Testing eight moments of three qubits

X, Y, Z are Pauli matrices. Does any state have these means?
  (a) ⟨X₃⟩ = −1, ⟨X₁X₂⟩ = 0.4, ⟨Y₁Y₂⟩ = 0.8, ⟨Z₂Z₃⟩ = 0.4, ⟨X₁X₂X₃⟩ = −0.4, ⟨X₁Y₂Y₃⟩ = 0, ⟨Y₁Y₂X₃⟩ = −0.8, ⟨Z₁Z₂X₃⟩ = 0.5
  (b) ⟨X₃⟩ = −0.6, ⟨X₁X₂⟩ = −0.6, ⟨Y₁Y₂⟩ = 0.8, ⟨Z₂Z₃⟩ = −0.4, ⟨X₁X₂X₃⟩ = 0.8, ⟨X₁Y₂Y₃⟩ = 0.8, ⟨Y₁Y₂X₃⟩ = −0.7, ⟨Z₁Z₂X₃⟩ = −0.5
  (c) ⟨X₃⟩ = 0.8, ⟨X₁X₂⟩ = 0.2, ⟨Y₁Y₂⟩ = −0.8, ⟨Z₂Z₃⟩ = −0.2, ⟨X₁X₂X₃⟩ = 0.4, ⟨X₁Y₂Y₃⟩ = 0.6, ⟨Y₁Y₂X₃⟩ = −1, ⟨Z₁Z₂X₃⟩ = 0.4
  (d) ⟨X₃⟩ = 0, ⟨X₁X₂⟩ = −0.8, ⟨Y₁Y₂⟩ = −0.7, ⟨Z₂Z₃⟩ = 0.2, ⟨X₁X₂X₃⟩ = −0.2, ⟨X₁Y₂Y₃⟩ = 0.3, ⟨Y₁Y₂X₃⟩ = 0.5, ⟨Z₁Z₂X₃⟩ = 0

(a) For A = x₁·X₂ + x₂·iY₁Z₂ + x₃·X₁X₃ + x₄·X₂X₃ + x₅·iY₂Z₃ with real x, every state has ⟨A†A⟩ = xᵀMx ≥ 0. Here Mᵢⱼ is the real part of ⟨Oᵢ†Oⱼ⟩, for the operators O in A:
  M₁₁ = 1; M₁₂ = ⟨Y₁Y₂⟩; M₁₃ = ⟨X₁X₂X₃⟩; M₁₄ = ⟨X₃⟩; M₁₅ = −⟨Z₂Z₃⟩
  M₂₂ = 1; M₂₃ = −⟨Z₁Z₂X₃⟩; M₂₄ = ⟨Y₁Y₂X₃⟩; M₂₅ = 0
  M₃₃ = 1; M₃₄ = ⟨X₁X₂⟩; M₃₅ = ⟨X₁Y₂Y₃⟩
  M₄₄ = 1; M₄₅ = 0
  M₅₅ = 1
With the given numbers, M = [[1, 0.8, −0.4, −1, −0.4], [0.8, 1, −0.5, −0.8, 0], [−0.4, −0.5, 1, 0.4, 0], [−1, −0.8, 0.4, 1, 0], [−0.4, 0, 0, 0, 1]]. No principal 2 × 2 minor is negative. Completing squares,
  10xᵀMx = (2/5)(−2x₁ + 5x₅)² + (2/5)(−5x₁ − 4x₂ + 2x₃ + 5x₄)² + (9/10)(2x₂ − x₃)² + (15/2)x₃² − (8/5)x₁².

The squared forms are independent, so a negative coefficient makes xᵀMx negative for some x, and no state has these means. For example, A = 2X₂ + 2X₂X₃ + iY₂Z₃ demands 9 + 8⟨X₃⟩ − 4⟨Z₂Z₃⟩ ≥ 0, but 9 + 8·(−1) − 4·0.4 = −0.6.

(b) With the given numbers, M = [[1, 0.8, 0.8, −0.6, 0.4], [0.8, 1, 0.5, −0.7, 0], [0.8, 0.5, 1, −0.6, 0.8], [−0.6, −0.7, −0.6, 1, 0], [0.4, 0, 0.8, 0, 1]]. Completing squares,
  10xᵀMx = (2/5)(2x₁ + 4x₃ + 5x₅)² + (1/10)(8x₁ + 10x₂ + 5x₃ − 7x₄)² + (2/25)(5x₁ + 2x₃ − x₄)² + (39/50)(x₃ − 3x₄)² − 2x₄².

No state has these means: A = X₂ − 3X₁X₃ − X₂X₃ + 2iY₂Z₃ demands 15 − 6⟨X₁X₂X₃⟩ − 2⟨X₃⟩ − 4⟨Z₂Z₃⟩ + 6⟨X₁X₂⟩ − 12⟨X₁Y₂Y₃⟩ ≥ 0, but 15 − 6·0.8 − 2·(−0.6) − 4·(−0.4) + 6·(−0.6) − 12·0.8 = −0.2.

(c) With the given numbers, M = [[1, −0.8, 0.4, 0.8, 0.2], [−0.8, 1, −0.4, −1, 0], [0.4, −0.4, 1, 0.2, 0.6], [0.8, −1, 0.2, 1, 0], [0.2, 0, 0.6, 0, 1]]. Completing squares,
  5xᵀMx = (1/5)(x₁ + 3x₃ + 5x₅)² + (1/5)(−4x₁ + 5x₂ − 2x₃ − 5x₄)² + (1/40)(8x₁ − x₃)² + (1/152)(19x₃ − 8x₄)² − (8/19)x₄².

No state has these means: A = 3iY₁Z₂ + X₁X₃ + 3X₂X₃ − iY₂Z₃ demands 20 − 6⟨Z₁Z₂X₃⟩ + 18⟨Y₁Y₂X₃⟩ + 6⟨X₁X₂⟩ − 2⟨X₁Y₂Y₃⟩ ≥ 0, but 20 − 6·0.4 + 18·(−1) + 6·0.2 − 2·0.6 = −0.4.

(d) With the given numbers, M = [[1, −0.7, −0.2, 0, −0.2], [−0.7, 1, 0, 0.5, 0], [−0.2, 0, 1, −0.8, 0.3], [0, 0.5, −0.8, 1, 0], [−0.2, 0, 0.3, 0, 1]]. Completing squares,
  10xᵀMx = (1/10)(−7x₁ + 10x₂ + 5x₄)² + (1/10)(−2x₁ + 3x₃ + 10x₅)² + (1/30)(7x₁ − 16x₃ + 15x₄)² + (1/510)(70x₁ + 17x₃)² − (556/85)x₁².

No state has these means: A = X₂ + 2iY₁Z₂ − 2X₁X₃ − 3X₂X₃ + iY₂Z₃ demands 19 + 4⟨Y₁Y₂⟩ − 4⟨X₁X₂X₃⟩ − 6⟨X₃⟩ − 2⟨Z₂Z₃⟩ + 8⟨Z₁Z₂X₃⟩ − 12⟨Y₁Y₂X₃⟩ + 12⟨X₁X₂⟩ − 4⟨X₁Y₂Y₃⟩ ≥ 0, but 19 + 4·(−0.7) − 4·(−0.2) − 2·0.2 − 12·0.5 + 12·(−0.8) − 4·0.3 = −0.2.